Effective mass along ∇x from the ground state's density, in a simple cubic lattice with space group P4₁32

In the infinite continuum, H = −∇² + (∇²√ρ)/√ρ has ground state √ρ, where

ρ = 1 + 0.2 C₁ − 0.3 C₂
C₁ = sin(x + y) + sin(x − y) + cyclic
C₂ = cos x cos y cos z − sin x sin y sin z

For small k along ∇x the lowest band is φ|k|². Bound φ = m/m*, which is also a mean-field condensate's superfluid fraction at this density. “+ cyclic” adds the two images, under x → y → z → x, of all the terms before it in its sum.

Bounds are rounded outwards (lower ones down, upper ones up). Percentages come from the printed numbers.

For periodic u, the state √ρ exp(iκ(x + u)) has energy κ²J, where J = ⟨ρ|∇(x + u)|²⟩ is a mean over the cell. The best u is exact to order κ², so φ = min J. Subdividing the cell proves 0.18 ≤ ρ ≤ 1.68, so φ ≥ 0.18. By Cauchy–Schwarz, any conserved current also gives a lower bound. A uniform one gives φ ≥ 1/⟨1/ρ⟩ ≥ 0.82, and straight streamlines (Leggett) the mean of each line's harmonic mean, φ ≥ 0.88. At fixed x, ρ averages to 1, so no u(x) improves on φ ≤ 1.

Any u has a residual r = ∇·ρ∇(x + u), and correcting it would lower J by exactly ⟨r (−∇·ρ∇)⁻¹ r⟩. Replacing ρ there by its extremes puts the minimum between J − R/0.18 and J − R/1.68, where R = ⟨r (−∇²)⁻¹ r⟩. These 13 waves are needed, with −∇²f = tf:

wave | t | mean square
f₁ = cos x cos y − sin x sin z | 2 | 1/2
f₂ = cos x sin y sin z + sin x cos y cos z | 3 | 1/4
f₃ = sin y + cos z | 1 | 1
f₄ = cos 2x sin y − cos 2x cos z | 5 | 1/2
f₅ = sin x sin 2y + cos x sin 2z | 5 | 1/2
f₆ = cos 2y cos z − sin y cos 2z | 5 | 1/2
f₇ = cos 2x cos y sin z | 6 | 1/8
f₈ = cos x sin 2y cos z − sin x sin y sin 2z | 6 | 1/4
f₉ = sin 2x cos 2y + sin 2x cos 2z | 8 | 1/2
f₁₀ = cos 2x cos 2y cos z + cos 2x sin y cos 2z | 9 | 1/4
f₁₁ = sin 2x sin 2y sin z + sin 2x cos y sin 2z | 9 | 1/4
f₁₂ = cos x cos 2y sin 2z − sin x sin 2y cos 2z | 9 | 1/4
f₁₃ = cos 2x sin 2y sin 2z | 12 | 1/8

∇x·∇C₁ = 2 f₁ and ∇x·∇C₂ = −f₂. So u = 0 has r = 0.4 f₁ + 0.3 f₂ and R = 0.4²×(1/2)/2 + 0.3²×(1/4)/3 ≈ 0.04750, giving 0.736 ≤ φ ≤ 0.972, which gains nothing from below. Next vary u in f₁ and f₂.

−∇·(C₁∇f₁) = 6 f₇ + 3 f₈ + 2 f₉
−∇·(C₂∇f₁) = −(1/2) f₄ + (1/2) f₆ + f₁₀ − f₁₁
−∇·(C₁∇f₂) = (1/2) f₃ + (3/2) f₄ + (3/2) f₅ + (3/2) f₆ − (5/2) f₁₀ + (5/2) f₁₁ − (5/2) f₁₂
−∇·(C₂∇f₂) = f₉ + (3/2) f₁₃

With coefficients c₁ and c₂, J = 1 − 0.4 c₁ − 0.15 c₂ + c₁² + 0.75 c₂². Near its minimum, u = 0.2 f₁ + 0.1 f₂ has J ≈ 0.9525 and
r = −0.01 f₃ − 0.06 f₄ − 0.03 f₅ − 0.24 f₇ − 0.12 f₈ − 0.05 f₉ + 0.11 f₁₀ − 0.11 f₁₁ + 0.05 f₁₂ + 0.045 f₁₃.
Then R ≈ 0.00327 (its largest parts being 37% from f₇, 18% from f₈ and 11% from f₄), so 0.934 ≤ φ ≤ 0.951. The best u has the symmetry of ∇x·∇ρ, and all such waves up to a cutoff give:

symmetrized waves in u | J ≤ | φ ≥ | φ ≤ | width/(1 − φ) | time
3 with t ≤ 3 | 0.953 | 0.934 | 0.951 | 33% | 0.6 ms
9 with t ≤ 6 | 0.9499 | 0.9439 | 0.9492 | 10% | 0.4 ms
20 with t ≤ 11 | 0.9490 | 0.9470 | 0.9488 | 3.5% | 0.4 ms
44 with t ≤ 19 | 0.94856 | 0.94831 | 0.94853 | 0.43% | 0.8 ms
98 with t ≤ 33 | 0.948498 | 0.948472 | 0.948496 | 0.047% | 2 ms
221 with t ≤ 56 | 0.94849147 | 0.94849044 | 0.94849136 | 0.0018% | 2 ms

So 1.0543058 ≤ m*/m ≤ 1.0543069. Second order in ρ − 1 gives 1 − 0.04750, which is provably too high, by about 7.8% of 1 − φ.

Changing the modulation gives:

ρ | second order | certified φ
1 + 0.1 C₁ − 0.15 C₂ | 0.9881 | [0.9879, 0.9880]
1 − 0.3 C₂ | 0.9925 | [0.9924, 0.9925]
1 + 0.2 C₁ | 0.9600 | [0.9574, 0.9575]